A spin-4 Bose gas with collision energies 5, 5, 0, 5, 9: bounds for all particle numbers

N bosons of spin f = 4 share one spatial mode, so each has 9 states. With n_F the number of pairs of total spin F = 0, 2, 4, 6, 8,
H = 5 n₀ + 5 n₂ + 5 n₆ + 9 n₈.
Bound the ground-state energy E_N for every N, and the energy per pair e = lim 2E_N/N².

Bounds are rounded outwards (lower ones down, upper ones up). Pair fractions are rounded to sum to 1.

The energy per pair is linear in the fractions x_F of pairs with each F, and any condensate bounds it from above. In one Zeeman state the x_F are squared Clebsch–Gordan coefficients, and the energies are about 9 for |4⟩, 7.133 for |3⟩, 5.150 for |2⟩, 5.667 for |1⟩ and 5.714 for |0⟩. The lowest has x = (0, 0, 45/143, 14/55, 28/65). Among all superpositions of two Zeeman states, the following have the two lowest interior minima. The state √p |4⟩ + √(1 − p) |−2⟩ has 9 p² + (3682/715) (1 − p)² + (538/143) p(1 − p), which is at most 4.122 at p = 0.315. The state √p |4⟩ + √(1 − p) |−1⟩ has 9 p² + (5673/1001) (1 − p)² + (2278/429) p(1 − p), which is at most 4.698 at p = 0.322. Varying all 9 amplitudes gives e ≤ 4.075, with x ≈ (0, 0.0462, 0.4262, 0.2263, 0.3013).

For k = 1, …, 8, the rank-k multipole's square, N + 2 Σ R_k(F) n_F with the 6j symbol R_k(F) = 9{4 4 F; 4 4 k}, isn't negative. So G_k = Σ R_k(F) x_F ≥ −1/(N − 1), which tends to 0. Minimizing over the x_F under such conditions bounds e from below. Start from e ≥ 0 at x₄ = 1, and each time impose the violated one that gains most. Bounds come from the unrounded minima.
1. G₁ = (−20 x₀ − 17 x₂ − 10 x₄ + x₆ + 16 x₈)/20 is −0.5 there. Imposing G₁ ≥ 0 gives e ≥ 3.461, at x₄ = 8/13 and x₈ = 5/13. In its place, G₅ (which was −0.29) would give 2.009, G₄ (which was −0.23) would give 0.945 and G₂ (which was −0.15) would give 0.649.
2. G₅ = (−572 x₀ + 247 x₂ − 166 x₄ + 241 x₆ + 16 x₈)/572 is −0.168 there. Imposing G₅ ≥ 0 gives e ≥ 3.808, at x₄ = 64/143, x₆ = 16/55 and x₈ = 17/65. In its place, G₄ (which was −0.11) would give 3.740.
3. G₂ = (1540 x₀ + 883 x₂ − 230 x₄ − 791 x₆ + 784 x₈)/1540 is −0.0831 there. Imposing G₂ ≥ 0 gives e ≥ 4.074, at x₂ ≈ 0.046, x₄ ≈ 0.426, x₆ ≈ 0.226 and x₈ ≈ 0.302.
All 8 now hold. As Σ x_F = 1,
5 x₀ + 5 x₂ + 5 x₆ + 9 x₈ = 183517/45045 + (907/231) G₁ + (197/35) G₅ + (374/117) G₂ + (36458/5005) x₀,
so for every N, (183517/45045) N(N − 1) − (574394/45045) N ≤ 2E_N ≤ 4.075 N(N − 1).

Before rounding, the two sides agree within 10⁻⁵, so no condensate beats the best one found by more than that, while the mean over all pair states is 248/45. Unrounded, the best condensate has G₁ ≈ 0, G₂ ≈ 0, G₃ ≈ 0.23, G₄ ≈ 0.0047, G₅ ≈ 0, G₆ ≈ 0.18, G₇ ≈ 0.19, G₈ ≈ 0.067.

At finite N, the bounds on E_N are:
N | ≥ (same certificate) | ≥ (linear program at this N) | ≤ (diagonalization) | ≤ (condensate)
6 | 22.8 | 31.6 | 37.3 | 61.2
8 | 63.0 | 72.6 | 86.8 | 114.1
9 | 89.2 | 98.9 | 111.6 | 146.7
12 | 192.3 | 200.4 | 223.1 | 269.0
16 | 386.8 | 389.1 | 432.9 | 489.0